Weighted clusters for the spin-1/2 J–Q model on the stacked Shastry–Sutherland lattice, J = (1, 1, 1), Q = 0.5

Spins 1/2 sit on the infinite stacked Shastry–Sutherland lattice (identical layers directly above each other). Its 3D cell has four sites (A1 to A4), and A3(0,−1,0) is A3 shifted by (0,−1,0) cells. Each cell's 14 bonds form three symmetry classes:
class 1, J₁ = 1: A1–A3, A1–A3(0,−1,0), A1–A4, A1–A4(1,0,0), A2–A3, A2–A3(−1,0,0), A2–A4, A2–A4(0,1,0) (in a layer, making sheets)
class 2, J₂ = 1: A1–A2, A3–A4(1,1,0) (in a layer, making dimers)
class 3, J₃ = 1: A1–A1(0,0,1), A2–A2(0,0,1), A3–A3(0,0,1), A4–A4(0,0,1) (between layers, making chains)
H = Σ J Sᵢ·Sⱼ − Q Σ R counts each bond once, with Q = 0.5 and ħ = 1. Each cell has a term R on the rings A1–A1(0,0,1)–A2(0,0,1)–A2 and A3–A3(0,0,1)–A4(1,1,1)–A4(1,1,0). On a ring 1–2–3–4, R = Π₁₂Π₃₄ + Π₁₄Π₂₃, with the singlet projector Πᵢⱼ = 1/4 − Sᵢ·Sⱼ. Bound the ground-state energy per site, e.

Bounds are rounded outwards (lower ones down, upper ones up). Gaps and percentages come from the printed numbers.

Let c₁, c₂, c₃ be the means of ⟨S·S⟩ over each class and r that of ⟨R⟩ over the rings. Then e = 2c₁ + 0.5 c₂ + c₃ − 0.25 r. One bond has S·S = −3/4, 1/4 at total spin 0, 1, with levels −0.75, 0.25. R lies between 0 and 3/2. Term by term, e ≥ −4 × 0.75 = −3.0000.

Any state bounds e from above. These repeat a unit along the given cell vectors, perhaps with commuting or disjoint gates on top, so that interval arithmetic can evaluate them on the infinite lattice.
optimized unit | repeated by | e ≤
eight unentangled spins | (1,0,0) (0,1,0) (0,0,2) | −0.6875 + 10⁻⁶
one 16-site cluster | (1,0,0) (0,1,2) (0,1,−2) | −0.8138
one 16-site cluster joined by four 4-site gates | (1,0,0) (0,1,2) (0,1,−2) | −0.8606

For Anderson's cluster bound, spread one cell's total couplings, 8 for c₁, 2 for c₂, 4 for c₃ and −1 for r, over the matching terms in a cluster, to make an operator W. Averaged over its symmetry copies, ⟨W⟩ = 4e in the ground state, so e ≥ λ/4 for its lowest eigenvalue λ. The weights can be tuned, and other terms added with weights that cancel over equivalent places, since neither changes that average. These are six of 44 clusters tried with tuned weights, each the best trade-off of bound and simplicity in its size range, except IV, picked as a weaker contrast:
I, a triangle with four of its 14 neighbours: A1, A2, A4, A1(0,0,1), A1(0,0,−1), A2(0,0,1), A2(0,0,−1)
II, a square with five of its 16 neighbours: A1, A2, A2(0,0,1), A1(0,0,1), A3, A3(0,0,1), A4, A1(0,0,−1), A2(0,0,−1)
III, A1 with its seven neighbours and three further sites: A1, A2, A3(0,−1,0), A4(1,0,0), A2(1,−1,0), A3, A4, A1(0,0,1), A1(0,0,−1), A2(0,0,1), A2(0,0,−1)
IV, a class-2 bond with six of its ten neighbours and four further sites: A1, A2, A3, A4, A1(0,0,1), A1(0,0,−1), A2(0,0,1), A2(0,0,−1), A3(0,0,1), A3(0,0,−1), A4(0,0,1), A4(0,0,−1)
V, A1 with its seven neighbours and five further sites: A1, A2, A3(0,−1,0), A4(1,0,0), A2(1,−1,0), A3, A4, A1(0,0,1), A1(0,0,−1), A2(0,0,1), A2(0,0,−1), A3(−1,0,0), A4(0,1,0)
VI, a class-2 bond with its ten neighbours and four further sites: A1, A2, A3, A4, A1(0,0,1), A1(0,0,−1), A2(0,0,1), A2(0,0,−1), A3(−1,0,0), A3(0,−1,0), A4(1,0,0), A4(0,1,0), A3(0,0,1), A3(0,0,−1), A4(0,0,1), A4(0,0,−1)

The table has certified lower bounds on e, with the number of free weights in brackets. The gap is from a row's best bound to the best trial state's energy, relative to 0.8294, that state's depth below the infinite-temperature energy −0.03125.
cluster | sites | bonds by class | equal weights | tuned weights | added pair terms | added four-site terms | gap | seconds
I | 7 | 2+3+4 | −1.3551 | −1.2669 (1) | none free | none free | 49% | <0.1
II | 9 | 6+3+5 | −1.2193 | −1.1269 (7) | −1.1238 (12) | −1.1215 (88) | 31% | 0.9
III | 11 | 8+4+4 | −1.2432 | −1.0369 (6) | −1.0209 (11) | −1.0140 (43) | 18% | 2
IV | 12 | 12+3+8 | −1.1601 | −1.1053 (3) | −1.1011 (6) | −1.0974 (30) | 29% | 2
V | 13 | 10+5+4 | −1.1981 | −1.0168 (8) | −1.0131 (18) | not run | 18% | 2
VI | 16 | 16+5+8 | −1.1653 | −1.0125 (5) | −1.0073 (9) | not run | 18% | 13
On VI, tuned weights close 50% of the gap from −1.1653 and added pair terms 1.7%. The 11 sites of III beat the 12 of IV by 0.0834.

Number the sites of V from 1 to 13. Each row's terms share its weight evenly.
for | terms | equal weight | mean in a ground state of that W | tuned weight
c₁ | 1–3, 1–4 | 1.6 | −0.217 | 1.94
c₁ | 1–6, 1–7 | 1.6 | −0.157 | 2.05
c₁ | 2–6, 2–7 | 1.6 | −0.085 | 2.06
c₁ | 2–12, 2–13 | 1.6 | 0.000 | 1.95
c₁ | 3–5, 4–5 | 1.6 | −0.492 | 0
c₂ | 1–2 | 0.4 | −0.214 | 1.45
c₂ | 3–4 | 0.4 | 0.250 | 0.4
c₂ | 8–10, 9–11 | 0.8 | −0.448 | −0.25
c₂ | 12–13 | 0.4 | −0.750 | 0.4
c₃ | 1–8, 1–9 | 2 | −0.394 | 1.99
c₃ | 2–10, 2–11 | 2 | −0.441 | 2.01
r | 1–8–10–2, 9–1–2–11 | −1 | 0.958 | −1
Equal weights let c₁ be −0.492 on 3–5 but 0.000 on the equivalent 2–12. Tuning gives these two terms the weights 0 and 0.98, and both means become −0.201 in a mixture of the tuned W's lowest states. For total Sᶻ = 5/2, 7/2, 9/2, 11/2, 13/2, W's lowest levels are −4.0671, −4.0671, −4.0671, −1.1791, 3.5000, and no other sector goes below the least of them. With these rounded weights, interval Cholesky factorization proves W ≥ −4.0672, so e ≥ −1.0168.

That optimum still tells apart operators that the lattice makes equivalent. Added terms equalize the set below, the best of up to four tried, using one of the ten further free weights.
added terms | mean beforehand | weight
S·S on 1–5 | 0.119 | −0.232
S·S on 6–7 | 0.250 | 0.232
The twelve earlier weights are now 1.956, 2.085, 2.113, 1.954, −0.108, 1.414, 0.373, −0.196, 0.409, 2.01, 1.99, −1. With this rounding, W ≥ −4.0551, so e ≥ −1.0138, a gain of 0.003. The table's −1.0131 comes from a separate certificate, with all 18 free weights tuned to seven decimals.

The best lower bound is the table's entry for VI with added pair terms, whose certificate isn't printed. So −1.0073 ≤ e ≤ −0.8606, which is 0.1731 to 0.3198 below the unentangled state's −0.6875. Diagonalizing 16 sites with periods (1,1,0) (1,0,−2) (1,−1,0) gives an uncertified −0.9638.
uncertified mean | optimum of cluster VI | best trial state | difference × coefficient in e
c₁ | −0.1894 | −0.2792 | −0.1796
c₂ | −0.1199 | 0.1870 | 0.1535
c₃ | −0.3942 | −0.3104 | 0.0838
r | 0.6970 | 0.3419 | 0.0888
The last column adds up to 0.1465, which differs from cluster VI's gap of 0.1467 owing to rounding.

Retuning cluster V, without added terms, at other values of Q gives these bounds, beside its uncertified means:
Q | e ≥ | c₁ | c₂ | c₃ | r
−0.1 | −0.8642 | −0.30 | 0.13 | −0.34 | 0.39
0.1 | −0.9060 | −0.28 | 0.09 | −0.36 | 0.45
0.3 | −0.9549 | −0.25 | 0.03 | −0.39 | 0.54
0.7 | −1.0964 | −0.13 | −0.28 | −0.39 | 0.90
0.9 | −1.1938 | −0.08 | −0.40 | −0.36 | 1.04
1.3 | −1.4188 | −0.04 | −0.54 | −0.30 | 1.18
Used as a trial state at another Q, the original ground state has energy e + (−0.5 r)(Q − 0.5), which can't be below that row's bound. Since e ≤ −0.8606, Q = 1.3 gives r ≤ (−1.4188 + 0.8606)/(−0.4) ≤ 1.396.